Cutting a 12-site piece of the triangular lattice into fragments: lower bounds in the Hubbard model

The sites, with one orbital each, lie on a triangular grid:

   1   2       3
 4   5   6   7   8
       9      10
    11  12

The 18 nearest-neighbour bonds are 1–2, 4–5–6–7–8, 11–12, 1–4, 1–5, 2–5, 2–6, 3–7, 3–8, 5–9, 6–9, 7–10, 8–10, 9–11 and 9–12. The Hamiltonian is H = −t Σ hᵢⱼ + U Σ nᵢ↑nᵢ↓, where hᵢⱼ = Σσ (c†ᵢσ cⱼσ + h.c.) hops along a bond. Here t = 1 and U = 2, so energies are in units of t.

We bound E₀, the lowest energy of this finite lattice model with 12 electrons, using interacting pieces of at most six sites.

Bounds are rounded outwards (lower ones down, upper ones up), unless marked “about”. Gaps and percentages come from the printed numbers.

From above, the best determinant found, which breaks spin symmetry with |n↑ − n↓| up to 0.23, gives −10.687 and a Lanczos vector of spin 0 over 853,776 determinants gives E₀ ≤ −11.414, with a hopping energy of −16.2. For a lower bound, put xᵢ = nᵢ − 1 and qᵢ = xᵢ²/2. Since Σxᵢ = 0, the on-site terms equal 2Σqᵢ, and any multiple μΣxᵢ can be subtracted. If H is cut into pieces, E₀ is at least the sum of their lowest eigenvalues, each taken over all electron numbers N and spins S (Anderson's bound).

Start with the bonds. Each term is shared equally among those of the 18 pieces that contain it. Here μ = 0. Like pieces share a row.

piece | how many | N, S | energy ≥
−h₁₂ + (2/3)(q₁ + q₂) | 1 | 2, 0 | −1.69426
−h₁₄ + (2/3)q₁ + q₄ | 3 | 2, 0 | −1.62628
−h₁₅ + (2/3)q₁ + 0.4q₅ | 2 | 2, 0 | −1.75104
−h₂₆ + (2/3)q₂ + (1/2)q₆ | 2 | 2, 0 | −1.72949
−h₃₇ + q₃ + (1/2)q₇ | 4 | 2, 0 | −1.65986
−h₄₅ + q₄ + 0.4q₅ | 1 | 2, 0 | −1.68040
−h₅₆ + 0.4q₅ + 0.5q₆ | 2 | 2, 0 | −1.78762
−h₆₇ + (1/2)(q₆ + q₇) | 2 | 2, 0 | −1.76557
−h₁₁,₁₂ + q₁₁ + q₁₂ | 1 | 2, 0 | −1.56156

So E₀ ≥ −1.69426 − 3×1.62628 − 2×1.75104 − 2×1.72949 − 4×1.65986 − 1.68040 − 2×1.78762 − 2×1.76557 − 1.56156 = −30.52194. The pieces' ground states disagree: ⟨q₉⟩ is 0.204 in {9, 11} but 0.222 in {5, 9} (the symmetry-averaged trial state has 0.207). Moving a little of a term to the piece where it contributes the higher energy raises the sum.

The next table tunes the shares, then adds a free-electron piece that spans the whole graph (its minimum is −Σ|one-electron levels|), and then lets overlapping pieces trade terms Sᵢ·Sⱼ, xᵢxⱼ and longer hops that cancel in the sum. Each entry has its own tuned μ. A piece that lies inside a larger one is dropped. A linking piece is a bond that those rings miss, with its neighbours if that makes at most six.

pieces | how many | sites in each | equal | tuned | free piece | trades | gap/hopping energy | seconds
bonds | 18 | 2 | −30.522 | −30.497 | −15.165 | −15.165 | 23% | 1.7
stars (a site and its neighbours) | 4 | 5–6 | −13.282 | −12.173 | −12.035 | −11.726 | 1.9% | 6.4
connected triples | 28 | 3 | −20.055 | −15.351 | −13.234 | −13.116 | 11% | 5.1
triangles with linking pieces | 8 | 2–3 | −16.562 | −16.139 | −13.263 | −13.257 | 11% | 0.7
connected sets of four | 45 | 4 | −19.972 | −12.828 | −12.384 | −12.190 | 4.8% | 25
fused triangles (joined in pairs where they share a bond) with linking pieces | 6 | 2–4 | −14.333 | −13.527 | −12.410 | −12.326 | 5.6% | 0.9

For the stars, the three steps remove 59%, 7% and 17% of the equal shares' gap. Without the free piece, the tuned bonds do worse than simply dropping U, which gives about −17.01.

Here is a whole certificate on the stars, with the shares from the column “free piece” rounded. Here μ = 0.37. A piece's slack is its mean in the trial state less its bound.

piece | copies | N, S | energy ≥ | slack
−0.84h₁₂ − 0.85(h₁₄ + h₄₅) − 0.78h₁₅ − 0.63h₂₅ − 0.27(h₂₆ + h₅₉) − 0.36h₅₆ − 0.03h₆₉ + 2(q₁ + q₄) + 1.82q₂ + 1.87q₅ + 0.52q₆ + 0.24q₉ − 0.35x₁ − 0.3x₂ − 0.31x₄ − 0.12x₅ − 0.06x₆ + 0.03x₉ | 1 | 6, 0 | −2.804 | 0.123
−0.07h₂₅ − 0.22h₂₆ − 0.21h₅₆ − 0.09h₅₉ − 0.19h₆₇ − 0.27h₆₉ + 0.18q₂ + 0.08q₅ + 1.17q₆ + 0.06q₇ + 0.32q₉ − 0.04x₂ − 0.05x₅ − 0.11x₆ + 0.05x₇ | 1 | 5, 1/2 | −0.633 | 0.135
−0.85(h₃₇ + h₇₈ + h₇,₁₀) − 0.89(h₃₈ + h₈,₁₀) − 0.35h₆₇ + 2(q₃ + q₈ + q₁₀) + 0.28q₆ + 1.94q₇ − 0.37(x₃ + x₁₀) + 0.09x₆ − 0.35x₇ − 0.26x₈ | 1 | 5, 1/2 | −2.714 | 0.072
0.02h₅₆ − 0.11h₅₉ − 0.07h₆₉ − 0.73(h₉,₁₁ + h₉,₁₂) − 0.88h₁₁,₁₂ + 0.05q₅ + 0.03q₆ + 1.44q₉ + 2(q₁₁ + q₁₂) + 0.05x₅ + 0.01x₆ − 0.28x₉ − 0.25(x₁₁ + x₁₂) | 1 | 4, 0 | −1.621 | 0.097
−0.16h₁₂ − 0.15(h₁₄ + h₃₇ + h₄₅ + h₇₈ + h₇,₁₀) − 0.22h₁₅ − 0.3h₂₅ − 0.51h₂₆ − 0.11(h₃₈ + h₈,₁₀) − 0.45h₅₆ − 0.53h₅₉ − 0.46h₆₇ − 0.63h₆₉ − 0.27(h₉,₁₁ + h₉,₁₂) − 0.12h₁₁,₁₂ − 0.02x₁ − 0.03x₂ − 0.06x₄ − 0.25x₅ − 0.3x₆ − 0.07x₇ − 0.11x₈ − 0.12(x₉ + x₁₁ + x₁₂) | 1 | free | −4.275 | 0.205

So E₀ ≥ −2.804 − 0.633 − 2.714 − 1.621 − 4.275 = −12.047. The slacks add up to 0.632, which is this certificate's gap up to rounding, and 32% of that lies in the free piece. The best entry in the table of all the cuts gives −11.726 ≤ E₀ ≤ −11.414.